Josephson-coupled rotors on the complete bipartite graph of 2 + 3 sites

Each site has an angle θᵢ of period 2π, with Lᵢ = −i∂/∂θᵢ and θᵢⱼ = θᵢ − θⱼ. Enclose the lowest eigenvalue E₀ of
  (a) H = L₁² + L₂² + 3L₃² + 3L₄² + 3L₅² − 20 cos θ₁₃ − 20 cos θ₁₄ − 20 cos θ₁₅ − 20 cos θ₂₃ − 20 cos θ₂₄ − 20 cos θ₂₅
  (b) H = 3L₁² + L₂² + L₃² + 3L₄² + 3L₅² − 60 cos θ₁₃ − 60 cos θ₁₄ − 60 cos θ₁₅ − 60 cos θ₂₃ − 6 cos θ₂₄ − 6 cos θ₂₅
  (c) H = L₁² + L₂² + L₃² + 2L₄² + 2L₅² − 16 cos θ₁₃ − 6 cos θ₁₄ − 6 cos θ₁₅ − 16 cos θ₂₃ − 6 cos θ₂₄ − 6 cos θ₂₅
  (d) H = 3L₁² + L₂² + L₃² + L₄² + L₅² − 40 cos θ₁₃ − 40 cos θ₁₄ − 40 cos θ₁₅ − 60 cos θ₂₃ − 60 cos θ₂₄ − 60 cos θ₂₅

Bounds are rounded outwards (lower ones down, upper ones up). Percentages come from the rounded numbers as printed.

(a) For positive ψ, the least value of Hψ/ψ is a lower bound (Barta). Take ln ψ = cos θ₁₃ + cos θ₁₄ + cos θ₁₅ + cos θ₂₃ + cos θ₂₄ + cos θ₂₅. With aᵢⱼ for its coefficients and sᵢ = Σⱼ aᵢⱼ, Lᵢ²ψ/ψ = Σⱼ aᵢⱼ cos θᵢⱼ − (Σⱼ aᵢⱼ sin θᵢⱼ)², and by Cauchy–Schwarz the square is at most sᵢΣⱼ aᵢⱼ sin²θᵢⱼ. The sites have s = 3, 3, 2, 2, 2. For H = Σ CᵢLᵢ² − Σ Jᵢⱼ cos θᵢⱼ, a bond with cosine c then contributes at least −aᵢⱼ(Cᵢsᵢ + Cⱼsⱼ)(1 − c²) − [Jᵢⱼ − aᵢⱼ(Cᵢ + Cⱼ)]c:
  1–3, 1–4, 1–5, 2–3, 2–4, 2–5: −9(1 − c²) − 16c ≥ −145/9, at c = 8/9
Adding the minima, E₀ ≥ −290/3 ≥ −96.6667.

For an upper bound, take cos¹⁰(θ₁₃/2) cos⁸(θ₁₄/2) cos⁸(θ₁₅/2) cos¹⁰(θ₂₃/2). These bonds form a tree, so their angles are independent. A power n has ⟨cos θ⟩ = n/(n + 1), and adds n²/(8n − 4) to ⟨L²⟩ at each end. A bond outside the tree has the product of these means along its path, as the sines average to 0. So ⟨H⟩ = 4·(25/19) + 4·(16/15) + 4·(16/15) + 4·(25/19) − 20·(10/11) − 20·(8/9) − 20·(8/9) − 20·(10/11) − 20·(10/11)·(10/11)·(8/9) − 20·(10/11)·(10/11)·(8/9) ≤ −82.2442.

Hence −96.6667 ≤ E₀ ≤ −82.2442, a gap of 38% of the trial energy's height above the classical minimum (120 − 82.2442 = 37.7558).

(b) Take ln ψ = (3/2) cos θ₁₃ + (3/2) cos θ₁₄ + (3/2) cos θ₁₅ + 3 cos θ₂₃ + (1/2) cos θ₂₄ + (1/2) cos θ₂₅. The sites have s = 9/2, 4, 9/2, 2, 2. The bonds give
  1–3: −27(1 − c²) − 54c ≥ −54, at c = 1
  1–4, 1–5: −(117/4)(1 − c²) − 51c ≥ −2677/52, at c = 34/39
  2–3: −(51/2)(1 − c²) − 54c ≥ −54, at c = 1
  2–4, 2–5: −5(1 − c²) − 4c ≥ −29/5, at c = 2/5
Adding the minima, E₀ ≥ −222.5616.

For an upper bound, take cos¹⁰(θ₁₃/2) cos⁸(θ₁₄/2) cos⁸(θ₁₅/2) cos¹⁶(θ₂₃/2). So ⟨H⟩ = 4·(25/19) + 6·(16/15) + 6·(16/15) + 2·(64/31) − 60·(10/11) − 60·(8/9) − 60·(8/9) − 60·(16/17) − 6·(16/17)·(10/11)·(8/9) − 6·(16/17)·(10/11)·(8/9) ≤ −204.6170.

Hence −222.5616 ≤ E₀ ≤ −204.6170, a gap of 38% of the trial energy's height above the classical minimum (252 − 204.617 = 47.383).

(c) Take ln ψ = (3/2) cos θ₁₃ + (1/2) cos θ₁₄ + (1/2) cos θ₁₅ + (3/2) cos θ₂₃ + (1/2) cos θ₂₄ + (1/2) cos θ₂₅. The sites have s = 5/2, 5/2, 3, 1, 1. The bonds give
  1–3, 2–3: −(33/4)(1 − c²) − 13c ≥ −1765/132, at c = 26/33
  1–4, 1–5, 2–4, 2–5: −(9/4)(1 − c²) − (9/2)c ≥ −9/2, at c = 1
Adding the minima, E₀ ≥ −2953/66 ≥ −44.7425.

For an upper bound, take cos⁸(θ₁₃/2) cos⁴(θ₁₄/2) cos⁴(θ₁₅/2) cos⁸(θ₂₃/2). So ⟨H⟩ = 2·(16/15) + 3·(4/7) + 3·(4/7) + 2·(16/15) − 16·(8/9) − 6·(4/5) − 6·(4/5) − 16·(8/9) − 6·(8/9)·(8/9)·(4/5) − 6·(8/9)·(8/9)·(4/5) ≤ −37.9343.

Hence −44.7425 ≤ E₀ ≤ −37.9343, a gap of 38% of the trial energy's height above the classical minimum (56 − 37.9343 = 18.0657).

(d) Take ln ψ = (3/2) cos θ₁₃ + cos θ₁₄ + cos θ₁₅ + (5/2) cos θ₂₃ + (5/2) cos θ₂₄ + (5/2) cos θ₂₅. The sites have s = 7/2, 15/2, 4, 7/2, 7/2. The bonds give
  1–3: −(87/4)(1 − c²) − 34c ≥ −12193/348, at c = 68/87
  1–4, 1–5: −14(1 − c²) − 36c ≥ −36, at c = 1
  2–3: −(115/4)(1 − c²) − 55c ≥ −5065/92, at c = 22/23
  2–4, 2–5: −(55/2)(1 − c²) − 55c ≥ −55, at c = 1
Adding the minima, E₀ ≥ −272.0918.

For an upper bound, take cos¹⁴(θ₁₃/2) cos²⁰(θ₂₃/2) cos¹⁸(θ₂₄/2) cos¹⁸(θ₂₅/2). So ⟨H⟩ = 4·(49/27) + 2·(100/39) + 2·(81/35) + 2·(81/35) − 40·(14/15) − 40·(14/15)·(20/21)·(18/19) − 40·(14/15)·(20/21)·(18/19) − 60·(20/21) − 60·(18/19) − 60·(18/19) ≤ −253.8842.

Hence −272.0918 ≤ E₀ ≤ −253.8842, a gap of 39% of the trial energy's height above the classical minimum (300 − 253.8842 = 46.1158).